Free energy of a lattice gas with plaquette interactions

Each site of the infinite square lattice is empty (0) or occupied (1). Every 2×2 block has Boltzmann weight 1 with one particle or just a diagonal pair; 2 with three particles or four particles; and is otherwise forbidden. Bound κ = lim Z^(1/N), where Z sums these weights on a rectangle of N sites with free boundaries. The free energy per site is −kT ln κ.

Bounds are rounded outwards (lower ones down, upper ones up), and the gaps between them come from the printed numbers.

Let λₙ and μₙ be the growth factors of Z per row on an open strip and on a cylinder, with rows of n sites. Building Z column by column instead uses a matrix S that is symmetric, because the weights are mirror symmetric. Rayleigh's principle for S, with half of a strip as trial vector, gives κ^(n−m) ≥ λₙ/λₘ for odd m < n, and tr Sⁿ gives κⁿ ≤ μₙ for even n (Calkin–Wilf).

Each growth factor is the top eigenvalue of a transfer matrix T. Rows equivalent under spatial symmetry form one class. Entry (i, j) sums the weights of all rows of class j that can follow one of class i. Rows that are forbidden, or that nothing can follow, are left out.

Strip of 1, on 0, 1: T = [1 1; 1 1], so λ₁ = 2.
Strip of 2, on 00, 01, 11: T = [0 2 0; 1 1 2; 0 4 2] has the characteristic factor x² − 5x + 2, so λ₂ = (5 + √17)/2 ≈ 4.5616.
Cylinder of 2, joined both ways round, on 00, 01, 11: T = [0 2 0; 1 1 4; 0 8 4] has the characteristic factor x³ − 5x² − 30x + 8, so μ₂ ≈ 8.4416.
Strip of 3, on 000, 001, 010, 011, 101, 111: T = [0 0 1 0 1 0; 0 1 1 2 0 0; 1 2 0 0 1 4; 0 2 0 4 2 4; 1 0 1 4 0 4; 0 0 4 8 4 4] maps (17, 32, 89, 142, 126, 230) to (215, 405, 1127, 1804, 1594, 2916), so 215/17 ≤ λ₃ ≤ 1804/142. Numerically, λ₃ ≈ 12.682.
Cylinder of 3, on 001, 011, 111: T = [2 0 0; 0 8 8; 0 24 8] has the characteristic factor x² − 16x − 128, so μ₃ = 8 + 8√3 ≈ 21.856.
Strip of 4, on 0000, 0001, 0010, 0011, 0101, 0110, 0111, 1001, 1011, 1111: T = [0 0 0 0 2 0 0 0 0 0; 0 0 1 0 1 0 0 0 2 0; 0 1 1 0 1 0 4 1 0 0; 0 0 0 0 2 4 4 2 0 0; 1 1 1 2 1 0 4 0 2 8; 0 0 0 8 0 0 0 0 8 8; 0 0 4 4 4 0 8 0 12 8; 0 0 2 4 0 0 0 0 0 0; 0 2 0 0 2 4 12 0 4 8; 0 0 0 0 16 8 16 0 16 8] maps (4, 9, 17, 27, 71, 78, 126, 4, 115, 204) to (142, 318, 605, 966, 2521, 2768, 4480, 142, 4076, 7248), so 318/9 ≤ λ₄ ≤ 966/27. Numerically, λ₄ ≈ 35.516.
Cylinder of 4, on 0000, 0001, 0011, 0101, 0111, 1111: T = [0 0 0 2 0 0; 0 1 0 1 4 0; 0 0 8 0 0 0; 1 2 0 1 8 16; 0 4 0 4 32 16; 0 0 0 32 64 16] has the characteristic factor x⁵ − 50x⁴ − 979x³ + 10626x² − 6464x − 1536, so μ₄ ≈ 62.904.

Each eigenvalue lies between a Rayleigh quotient and the largest ratio (Tv)ᵢ/vᵢ of a positive vector (Collatz–Wielandt), and what follows uses those enclosures unrounded, or the exact values. The table skips some odd n, takes the best m, and gives the least gap so far in ln κ over the estimated entropy, Δ ≈ 0.381 per site.
n | m | κ ≥ | κ ≤ | gap/Δ | time
2 | 1 | 2.2807 | 2.9055 | 64% | <0.01 s
3 | 1 | 2.5181 | – | 38% | <0.01 s
4 | 3 | 2.8005 | 2.8163 | 1.5% | <0.01 s
5 | 3 | 2.8072 | – | 0.85% | <0.01 s
6 | 5 | 2.81193 | 2.81288 | 0.089% | <0.01 s
8 | 7 | 2.812599 | 2.812684 | 0.0079% | <0.01 s
10 | 9 | 2.8126622 | 2.8126704 | 0.00077% | <0.01 s
12 | 11 | 2.81266854 | 2.81266936 | 7.7×10⁻⁵% | 0.03 s
14 | 13 | 2.812669194 | 2.812669277 | 7.7×10⁻⁶% | 0.1 s
16 | 15 | 2.8126692614 | 2.8126692698 | 7.8×10⁻⁷% | 0.6 s

Parity matters here: λ₅/λ₄ = 2.8141 exceeds κ and μ₃^(1/3) = 2.796 is below κ. The trial vector may also weight the states 0, 1 along each side of the strip: (1, 3) lifts √(λ₃/λ₁) from 2.5181 to 2.7716, and (1, 2) lifts √(λ₅/λ₃) from 2.80729 to 2.81181.

Altogether 1.0341339475 ≤ ln κ ≤ 1.0341339506. With all weights raised to the powers 1 ∓ 0.0002, μ₁₆ gives κ ≤ 2.8123018027 and κ ≤ 2.8130367896. As ln κ is convex in that power, chords to κ ≥ 2.8126692614 bound its slope, the mean log weight per site: 0.653263 ≤ ⟨ln w⟩ ≤ 0.653302. So the entropy has 0.380831 ≤ ln κ − ⟨ln w⟩ ≤ 0.380871.